TM gap above band 6 of a centred rectangular photonic crystal of round rods, with plane group c2mm

Light in the plane of an infinite crystal obeys −∇²E = (2πν)² εE, for the field perpendicular to the plane, where ν is 1 over the vacuum wavelength. The cell is spanned by perpendicular vectors of lengths 1 and 1.25, with the extra translation (1/2, 1/2). With centres in fractional coordinates, ε = 12 in a disc of radius 0.24 centred at (0, 0); and ε = 1 elsewhere. Bound max ν₆(k) and min ν₇(k) over the Brillouin zone.

Bounds, including that on |k|, are rounded outwards (lower ones down, upper ones up). So are the percentages that bound gap/midgap, which come from the printed bounds on ν.

Wave vectors are listed in the reciprocal basis, so exp(2πi G·r) is periodic for integers G = (h, j) with h + j even, and |G|² = h² + 0.64j². The discs fill f = 2×π×0.24²/1.25 ≈ 0.2895 of the cell. So ε has mean 4.185 and Fourier coefficients 11 × f F S, where F = 2J₁(x)/x at x = 2π|G| × radius, and S is the mean of exp(−2πi G·r) over the centres. These are the first few, with each entry calculated from unrounded values:

G | G² | x | F | S | coefficient
(1, 1) | 1.64 | 1.93 | 0.601 | 1 | 1.914
(0, 2) | 2.56 | 2.41 | 0.429 | 1 | 1.366
(2, 0) | 4 | 3.02 | 0.221 | 1 | 0.703
(2, 2) | 6.56 | 3.86 | −0.006 | 1 | −0.020
(1, 3) | 6.76 | 3.92 | −0.018 | 1 | −0.057
(3, 1) | 9.64 | 4.68 | −0.118 | 1 | −0.374
(0, 4) | 10.24 | 4.83 | −0.126 | 1 | −0.400

Write [g] for a function's matrix in the kept plane waves. Ritz's method, with [ε], gives upper bounds. By Cauchy–Schwarz, multiplication by a positive g is at least the operator that is [1/g]⁻¹ on those waves and 0 on the rest. Apply that to g = c − ε, with a constant c > 12. The omitted waves then decouple and see ε = c. So replacing [ε] by c − [1/g]⁻¹ gives lower bounds, so long as each omitted wave has |k + G|² ≥ cν².

Symmetry and time reversal leave 1/4 of the zone, a quadrilateral with corners Γ = (0, 0), (0, 1), (41/50, 0) and (9/50, 1). There |k| ≤ 0.820, so c = (least omitted |G| − 0.820)²/1.02², rounded down, serves up to ν = 1.02. Where a coarse search puts the edges:

waves | next G² | c | ν₆ at (0, 1) | ν₇ at (1/2, 1/2) | time
17 | 9.64 | 5.01 | ≤ 0.887, no lower bound | ≤ 0.982, no lower bound | 4 ms
41 | 23.04 | 15.2 | [0.748, 0.798] | [0.848, 0.882] | 9 ms
131 | 66.56 | 51.7 | [0.7868, 0.7912] | [0.8752, 0.8774] | 37 ms
349 | 179.84 | 152 | [0.78980, 0.79057] | [0.87666, 0.87703] | 0.4 s

With 349 waves, the symmetry points and corners have:

k | vacuum ν² | ν₆ | ν₇
Γ | 0, 41/25 (×4), 64/25 (×2) | [0.728, 0.730] | [0.944, 0.946]
(1/2, 1/2) | 0.41 (×2), 1.69 (×2), 2.41 (×2), 3.69 (×2) | [0.772, 0.773] | [0.876, 0.878]
(0, 1) | 16/25 (×2), 1 (×2), 89/25 (×4) | [0.789, 0.791] | [0.944, 0.945]
(41/50, 0) | 0.67 (×3), 1.39, 3.23 (×2), 3.95 (×4) | [0.785, 0.787] | [0.952, 0.954]

The quadratic form is convex in k. So on a triangle, the top Ritz value in the centre's six lowest states is greatest at a corner, and bounds ν₆ from above. Five triangles give ν₆ ≤ 0.8297:

corners | its ν there
Γ, (0, 1), (9/50, 1) | 0.8089, 0.8240, 0.8297
Γ, (41/100, 0), (1/2, 1/2) | 0.7488, 0.7416, 0.8096
Γ, (1/2, 1/2), (9/100, 1/2) | 0.7549, 0.8090, 0.7387
(9/100, 1/2), (1/2, 1/2), (9/50, 1) | 0.7557, 0.7827, 0.8119
(41/100, 0), (41/50, 0), (1/2, 1/2) | 0.7538, 0.8088, 0.7869

For ν₇, take the lower-bound form, replace it by its tangent in k at the centre, and add a large penalty, of rank six, on its own six lowest states there. The least eigenvalue is then at most ν₇², and concave in k, so it's least at a corner. Five triangles give ν₇ ≥ 0.8359:

corners | its ν there
Γ, (0, 1), (9/50, 1) | 0.8774, 0.9119, 0.9086
Γ, (1/4, 1/4), (9/100, 1/2) | 0.9317, 0.9271, 0.9327
Γ, (41/50, 0), (1/2, 1/2) | 0.9042, 0.8707, 0.8359
(9/100, 1/2), (1/2, 1/2), (9/50, 1) | 0.9299, 0.8384, 0.9263
(1/4, 1/4), (1/2, 1/2), (9/100, 1/2) | 0.9262, 0.8413, 0.9347

Now bisect the worst cell repeatedly, each half keeping its parent's bound if that is better.

triangles | max ν₆ ≤ | min ν₇ ≥ | gap/midgap ≥ | time
2 + 2 | 0.8616 | 0.7813 | not proved | 0.2 s
5 + 5 | 0.8297 | 0.8359 | 0.7% | 0.6 s
20 + 20 | 0.7967 | 0.8693 | 8.7% | 2.7 s
80 + 80 | 0.7906 | 0.8766 | 10.3% | 11 s

So 0.7906 < ν < 0.8766 has no TM mode. Conversely ν₆ ≥ 0.7898 at (0, 1) and ν₇ ≤ 0.87703 at (1/2, 1/2), which encloses both edges and limits the ratio to 10.5%. Before rounding, the cutoff's uncertainty in those two levels makes up nearly all of the enclosures' combined width. Those two Ritz states hold 95% and 56% of their electric energy where ε = 12.

With 143 waves and other sizes:

radius | max ν₆ | min ν₇
0.21 | [0.873, 0.881] | [0.895, 0.897]
0.23 | [0.812, 0.819] | [0.885, 0.888]
0.25 | [0.760, 0.766] | [0.859, 0.863]
0.27 | [0.717, 0.722] | [0.816, 0.822]

Raising ε anywhere lowers every frequency, so 0.819 < ν < 0.859 stays free of TM modes even if each radius errs independently by up to 0.01.